A band-filling lower bound for the infinite-U Hubbard model on the Shastry–Sutherland lattice at n = 1/2

Spin-½ electrons move on an infinite two-dimensional lattice with sites A, B, C and D in each cell, and the operators c are projected so that no site is doubly occupied. Each cell's bonds, with the far end's cell offset in brackets, are of two types:
  α (sides): A–B, A–C, B–D, C–D, B–A(1,0), D–C(1,0), C–A(0,1), D–B(0,1), with t = 1
  β (dimers): A–D, B–C(1,−1), with t = 1.5
Each site has five bonds.

  H = −Σ_bonds t T_ij,

with T_ij = Σ_σ (c†_iσ c_jσ + h.c.) and n_i = n_i↑ + n_i↓. There are n = 1/2 electrons per site, or 2 per cell, and e is the ground-state energy per site. How well does Pauli's principle for the projected operators bound e?

Bounds are rounded outwards (lower ones down, upper ones up), and a tiny safety margin can shift even round values. Gaps and percentages come from the printed numbers.

All sites are equivalent, so a ground state averaged over lattice symmetries and spin rotations has ⟨n_iσ⟩ = 1/4. The projected operators obey {c_iσ, c†_jσ} = δ_ij (1 − n_i,−σ), so a level ε of the hopping matrix holds at most 3/4 of an electron of each spin. For any μ,
  e ≥ 0.5μ + 2 avg f(ε), with f = min(0, τ) and τ = (3/4)(ε − μ),
where avg is the mean over the levels.

At wave vector k the levels solve ε⁴ − (12.5 + 4 cos k₁ + 4 cos k₂)ε² + (12 + 12 cos k₁ + 12 cos k₂ + 6 cos(k₁ + k₂) + 6 cos(k₁ − k₂))ε + 9.0625 − 9 cos k₁ − 9 cos k₂ + 2 cos 2k₁ − 13 cos(k₁ + k₂) − 13 cos(k₁ − k₂) + 2 cos 2k₂ = 0. Let w sum the products of t over the walks of j steps from A to each site. By j:
    1: 1.5 on D; 1 on B(−1,0), C(0,−1), B, C. Σw² = 6.25.
    2: 6.25 on A; 2 on D(−1,−1), D(−1,0), D(0,−1), D; 1.5 on B(−1,0), B(−1,1), C(0,−1), B, C, B(0,1), C(1,−1), C(1,0); 1 on A(−1,0), A(0,−1), A(0,1), A(1,0). Σw² = 77.0625.
    3: 15.375 on D; 13.5 on 4 sites; 9 on A; 6 on D(−1,0), D(0,−1); 5.25 on 4 sites; 4.5 on 4 sites; 3 on 9 sites; 1.5 on 4 sites; 1 on 4 sites. Σw² ≈ 1403.6.
    4: 77.0625 on A; 51 on D; 42.75 on 4 sites; 42 on D(−1,0), D(0,−1); 37.5 on D(−1,−1); 33.75 on 4 sites; 29.5 on 4 sites; 13 on D(0,1), D(1,0); 12 on 4 sites; 10.5 on 4 sites; 9 on 4 sites; 8.5 on D(−1,1), D(1,−1); 6 on 4 sites; 4.5 on D(1,1); 4 on 4 sites; 3 on 8 sites; 1 on 4 sites. Σw² ≈ 30949.
The moment M_j = avg ε^j is (−1)^j w at the start, and M_2j = Σw². These and longer walks give M_1 = 0, M_2 = 6.25, M_3 = −9, M_4 = 77.0625, M_5 = −247.5, M_6 ≈ 1403.6, M_7 ≈ −6020.4 and M_8 ≈ 30949. Numbers marked ≈ are rounded from exact fractions, which the later steps use.

A site's |t| add up to 5.5, so x = ε/5.5 lies in [−1, 1], and any polynomial p(x) ≤ f there gives a bound. It suffices that p ≤ 0 and p ≤ τ, which exact root isolation confirms. The mean of x^j is M_j/5.5^j, shown rounded where it is long.
  μ = −0.9: τ = 0.75ε + 0.675, p = −2.136x² + 1.364x − 0.218, and −0.45 + 2(−0.218 − 2.136 × 25/121) gives e ≥ −1.7687.
  μ = −0.7: τ = 0.75ε + 0.525, p = 1.122x⁴ + 0.413x³ − 2.732x² + 1.387x − 0.191, and −0.35 + 2(−0.191 − 2.732 × 25/121 + 0.413 × (−0.054095) + 1.122 × 0.084216) gives e ≥ −1.7167.
  μ = −1.2: τ = 0.75ε + 0.9, p = −6.708x⁶ − 8.974x⁵ + 3.265x⁴ + 5.829x³ − 2.722x² + 0.253x − 0.007, and −0.6 + 2(−0.007 − 2.722 × 25/121 + 5.829 × (−0.054095) + 3.265 × 0.084216 − 8.974 × (−0.049177) − 6.708 × 0.050708) gives e ≥ −1.6172.
For the last, with each entry rounded from its exact value:
ε | τ | f | p
−5.5 | −3.225 | −3.225 | −3.280
−4.125 | −2.194 | −2.194 | −2.218
−2.75 | −1.163 | −1.163 | −1.163
−1.375 | −0.131 | −0.131 | −0.312
0 | 0.900 | 0 | −0.007
1.375 | 1.931 | 0 | −0.020
2.75 | 2.963 | 0 | −0.014
4.125 | 3.994 | 0 | −1.180
5.5 | 5.025 | 0 | −9.064

Upper bounds come from trial states. Uncorrelated sites, filled at random, have energy 0. A Fermi sea with one fixed spin direction on each site (a net spin of 0.25 per site) gives e ≤ −1.0787. Separate strips holding 13/15 of the bonds, in matrix-product states of bond dimension 120, give e ≤ −1.1244. A gap is the distance from a lower bound to −1.1244, relative to the energy 1.1244 gained over the uncorrelated sites.

Higher degrees use longer walks:
highest degree allowed | μ | lower bound | gap | seconds
2 | −0.9 | −1.7687 | 57% | 0.2
4 | −0.7 | −1.7167 | 53% | 0.1
6 | −1.2 | −1.6172 | 44% | 0.2
8 | −1.11 | −1.6094 | 43% | 0.2
12 | −1.25 | −1.5747 | 40% | 0.3
16 | −1.27 | −1.5657 | 39% | 0.2
24 | −1.32 | −1.5577 | 39% | 0.7

Without the projection, the degree-24 bound on the free band is −1.8000, a gap of 60%. The table's last row closes 36% of that.

Anderson's bound instead spreads one cell of H − μN over equivalent terms of an operator h on the sites A00 B00 C00 D00 B01 C10, numbered from 1, and takes its lowest level over all particle numbers. Sites are named by position, so B10 is site B of cell (1,0). The best weights, at μ = 0.63, round to
  h = −4(T_24 + T_34)/2 − 4(T_45 + T_46)/2 − 3 T_14 − 0.71 n_1 − 0.67(n_2 + n_3)/2 − 0.46 n_4 − 0.68(n_5 + n_6)/2.
With 0, 1, 2, … electrons the lowest levels are about 0.00, −5.47, −7.143, −7.146, −7.123, −7.06, −2.52. The proved minimum gives e ≥ [−7.1462 + 0.63 × 2]/4 ≥ −1.4716. A separate certificate, not shown, has less rounded coefficients, and its own minimum over all particle numbers gives −1.4711.
Below, n varies, and new upper bounds are from mean-field states.
n | no projection | degree 24 | cluster | upper bound
1/8 | −0.6226 | −0.6182 | −0.6876 | −0.5574
1/4 | −1.1199 | −1.0861 | −1.2088 | −0.8954
1/2 | −1.8000 | −1.5577 | −1.4711 | −1.1244
3/4 | −2.1722 | −1.1662 | −1.0898 | −0.6462
7/8 | −2.2383 | −0.6625 | −0.6206 | −0.3458
The cluster beats the degree-24 bound at n = 1/2, 3/4 and 7/8.

Result: −1.4711 ≤ e ≤ −1.1244, a gap of 31%. The lower bound comes from the separate certificate for the cluster. The best mean-field energy found, −1.0787, is too high by 0.0457 to 0.3924.